Hydrogen in a lens-shaped cavity and an electric field

Hard paraboloids keep an electron to r + z < 4 and r − z < 6, with H = −½∇² − 1/r − 0.2z, in atomic units. Enclose E, the lowest level with L_z = 0, in the 3D continuum.

Bounds are rounded outwards (lower ones down, upper ones up), as are the least and greatest ratios before they are added. Gaps come from the printed numbers.

The cavity runs from z = −3 to 2, so the free atom gives E ≥ −0.5 − 0.4.

With ξ = r + z, η = r − z and ψ = f(ξ)g(η), r(H − ε)ψ/ψ = α(ξ) + β(η) − 1, where
  αf = −ξf″ − f′ + (−0.05ξ² − ½εξ)f,
  βg = −ηg″ − g′ + (0.05η² − ½εη)g.
For positive f and g that vanish at the wall, min α + min β ≥ 1 proves E ≥ ε, and max α + max β ≤ 1 proves E ≤ ε, since (H − ε)ψ/ψ then has one sign (Barta). Put ξ = 4t in f and η = 6t in g, with derivatives in t from now on. When a quotient's numerator and denominator are expanded in t^j(1 − t)^(n − j), it is a weighted mean of the ratios of their coefficients.

At ε = −0.5:
  αf = −0.25t f″ − 0.25f′ + (t − 0.8t²)f, and a finite α needs f″(1) = −f′(1),
  f = (1 − t)(4 − 4t + 3t² − t³) = 4 − 8t + 7t² − 4t³ + t⁴,
  α = (2 − t − 3.2t² + 6.2t³ − 3.4t⁴ + 0.8t⁵)/(4 − 4t + 3t² − t³),
  with ratios 2/4 ≈ 0.5000, 9/16 ≈ 0.5625, 12.8/27 ≈ 0.4741, 10.6/24 ≈ 0.4417, 5.4/11 ≈ 0.4909, 1.4/2 ≈ 0.7000.
  6βg = −t g″ − g′ + (9t + 10.8t²)g, and a finite β needs g″(1) = −g′(1),
  g = (1 − t)(15 − 37t + 43t² − 27t³ + 9t⁴ − t⁵) = 15 − 52t + 80t² − 70t³ + 36t⁴ − 10t⁵ + t⁶,
  β = (52 − 133t + 191t² − 226.6t³ + 257.4t⁴ − 210.6t⁵ + 88.2t⁶ − 10.8t⁷)/[6(15 − 37t + 43t² − 27t³ + 9t⁴ − t⁵)],
  with ratios 52/90 ≈ 0.5778, 231/408 ≈ 0.5662, 485/816 ≈ 0.5944, 553.4/948 ≈ 0.5838, 421/696 ≈ 0.6049, 209/324 ≈ 0.6451, 53.8/90 ≈ 0.5978, 7.6/12 ≈ 0.6333.
Since 0.441 + 0.566 > 1, E ≥ −0.5.

At ε = −0.2:
  αf = −0.25t f″ − 0.25f′ + (0.4t − 0.8t²)f,
  f = (1 − t)(3 − t) = 3 − 4t + t²,
  α = (1 + 1.2t − 2.8t² + 0.8t³)/(3 − t),
  with ratios 1/3 ≈ 0.3333, 4.2/8 ≈ 0.5250, 2.6/7 ≈ 0.3714, 0.2/2 ≈ 0.1000.
  15βg = −2.5t g″ − 2.5g′ + (9t + 27t²)g,
  g = (1 − t)(47 − 81t + 53t² − 15t⁴ + 6t⁵) = 47 − 128t + 134t² − 53t³ − 15t⁴ + 21t⁵ − 6t⁶,
  β = (320 − 597t + 712.5t² − 937.5t³ + 891t⁴ − 135t⁵ − 351t⁶ + 162t⁷)/[15(47 − 81t + 53t² − 15t⁴ + 6t⁵)],
  with ratios 320/705 ≈ 0.4539, 1643/3720 ≈ 0.4417, 3850.5/8310 ≈ 0.4634, 4870/10425 ≈ 0.4671, 3526/8100 ≈ 0.4353, 1803/3945 ≈ 0.4570, 522.5/1125 ≈ 0.4644, 65/150 ≈ 0.4333.
Since 0.525 + 0.468 < 1, E ≤ −0.2.

Polynomials fitted to flatten α and β do better, and are checked exactly. Numerical solutions guide the fits and each ε. The ranges are taken at ε ≈ E, and gaps are relative to the free level's binding 1/2. Degrees 2 and 3 gave no enclosure.
degree | range of α | range of β | lower | upper | relative gap | seconds
4 | 0.040 | 0.20 | −0.74 | −0.23 | 1.0 | 0.1
6 | 0.0011 | 0.0035 | −0.3925 | −0.3866 | 0.012 | 0.09
8 | 1.2e-5 | 5.3e-5 | −0.390159 | −0.390077 | 1.6e-4 | 0.1
11 | 1.0e-8 | 1.3e-7 | −0.39012049 | −0.39012031 | 3.6e-7 | 0.1
α and β approach the separation constants 0.4660 and 0.5340 (uncertified).

Varying the limit on r + z:
limit on r + z | lower | upper
2.8 | −0.20203 | −0.20202
3.6 | −0.34525 | −0.34524
4 | −0.39013 | −0.39012
5.6 | −0.49010 | −0.49009